Quantum Max Cut on a graph with 8 vertices and 15 edges

On 8 qubits, hᵢⱼ = (1 − SWAPᵢⱼ)/2 projects on a singlet. Bound the top eigenvalue λ of Σ hᵢⱼ over the 15 edges 1–2, 1–3, 1–5, 2–3, 2–5, 2–6, 3–4, 3–7, 4–5, 4–7, 4–8, 5–6, 6–7, 6–8, 7–8.

Bounds are rounded outwards (lower ones down, upper ones up). Percentages come from the printed bounds, and the share of λ that the matching achieves is rounded down.

Any state's score bounds λ from below. A maximum cut, {1,2,4,6,7} | {3,5,8}, misses 1–2, 2–6, 4–7, 6–7, and scores 11/2 as a product state. Singlets on the matching 1–5, 2–6, 3–7, 4–8 leave 1/4 on the other edges, and score 4 + 11/4 = 6.75.

From above, a star of d edges has Σh ≤ (d+1)/2, so the positive parts of 2⟨h⟩ − 1 form a fractional matching. Its dual, yᵢ + yⱼ ≥ 1 with y = 1/2 on every vertex, gives λ ≤ (15 + 4)/2 = 9.5.

Squares of Hermitian operators are nonnegative, and expand by h² = h and {hᵢⱼ, hᵢₖ} = (hᵢⱼ + hᵢₖ − hⱼₖ)/2. Images are under (1 8)(2 7)(3 6)(4 5).
  (9 − 4(h₁₃ + h₂₃) − 2h₃₄ − 5h₃₇)² = 81 − 34(h₁₃ + h₂₃) − 19h₃₄ − 40h₃₇ − 8h₁₂ − 4(h₁₄ + h₂₄) − 10(h₁₇ + h₂₇) − 5h₄₇, weight 16, 2 images
  (9 − 6h₁₅ − 2h₂₅ − 4h₄₅ − 3h₅₆)² = 81 − 45h₁₅ − 19h₂₅ − 34h₄₅ − 27h₅₆ − 6(h₁₂ + h₄₆) − 12h₁₄ − 9h₁₆ − 4h₂₄ − 3h₂₆, weight 14, 2 images
  (3 − 2(h₁₂ + h₁₃ + h₂₃))² = 9 − 6(h₁₂ + h₁₃ + h₂₃), weight 70, 2 images
  (3 − 2(h₁₂ + h₁₅ + h₂₅))² = 9 − 6(h₁₂ + h₁₅ + h₂₅), weight 56, 2 images
  (3 − 2(h₂₅ + h₂₆ + h₅₆))² = 9 − 6(h₂₅ + h₂₆ + h₅₆), weight 47, 2 images
The weighted sum is ≥ 0, with constant 2×16×81 + 2×14×81 + 2×70×9 + 2×56×9 + 2×47×9 = 7974. Dropping non-edges, each coefficient of −h should reach 964:
  1–2, 7–8: 16×8 + 14×6 + 70×6 + 56×6 = 968
  1–3, 6–8: 16×34 + 70×6 = 964
  1–5, 4–8: 14×45 + 56×6 = 966
  2–3, 6–7: 16×34 + 70×6 = 964
  2–5, 4–7: 16×5 + 14×19 + 56×6 + 47×6 = 964
  2–6, 3–7: 16×40 + 14×3 + 47×6 = 964
  3–4, 5–6: 16×19 + 14×27 + 47×6 = 964
  4–5: 2×14×34 = 952, short by 12
Since h ≤ 1, λ ≤ (7974 + 12)/964 < 8.2843.

Diagonalization certifies 7.72460 ≤ λ ≤ 7.72461. Measured from the lower end, the stars are 23% off and these squares 7.2%. At level k of a hierarchy, a semidefinite program finds the best sum of squares of degree-k polynomials in Paulis or swaps:
  Pauli level 1 (16 moments): λ ≤ 10.2885, 33% off
  swap level 1 (130 moments): λ ≤ 7.8316, 1.4% off
  Pauli level 2 (130 moments, 0.1 s): λ ≤ 7.7535, 0.37% off
  swap level 1 plus products of two edges (360 moments, 0.6 s): λ ≤ 7.72461, <0.001% off

Uncertified ⟨h⟩ at swap level 1 (in brackets, the top eigenstate), for one edge of each symmetry class: 0.44 (0.41) on 1–2, 0.44 (0.40) on 1–3, 0.77 (0.80) on 1–5, 0.56 (0.58) on 2–3, 0.23 (0.21) on 2–5, 0.71 (0.72) on 2–6, 0.46 (0.45) on 3–4, 0.60 (0.59) on 4–5. The relaxation puts 7.514 on the 21 pairs within {1…7}, where a total spin ≥ 1/2 allows (7 − 1)(7 + 3)/8 = 7.5. That constraint with its symmetry images gives 7.8307, closing 1% of the gap.

Total spin 4 scores 0. For each lower total spin S, the top eigenvalue, and its bound from swap level 1 with ⟨hS²⟩ = S(S+1)⟨h⟩ imposed:
  S = 3, irrep [7,1], dimension 8 − 1 = 7: x/2 ≈ 3.144, where x⁴ − 16x³ + 90x² − 208x + 164 = 0; bound 3.175
  S = 2, irrep [6,2], dimension 28 − 8 = 20: 5.520; bound 5.661
  S = 1, irrep [5,3], dimension 56 − 28 = 28: 7.115; bound 7.241
  S = 0, irrep [4,4], dimension 70 − 56 = 14: 7.725; bound 7.792
Only S = 0 has a bound reaching λ.

By the printed squares alone, the matching achieves 6.75/8.2843 ≥ 81.4% of λ.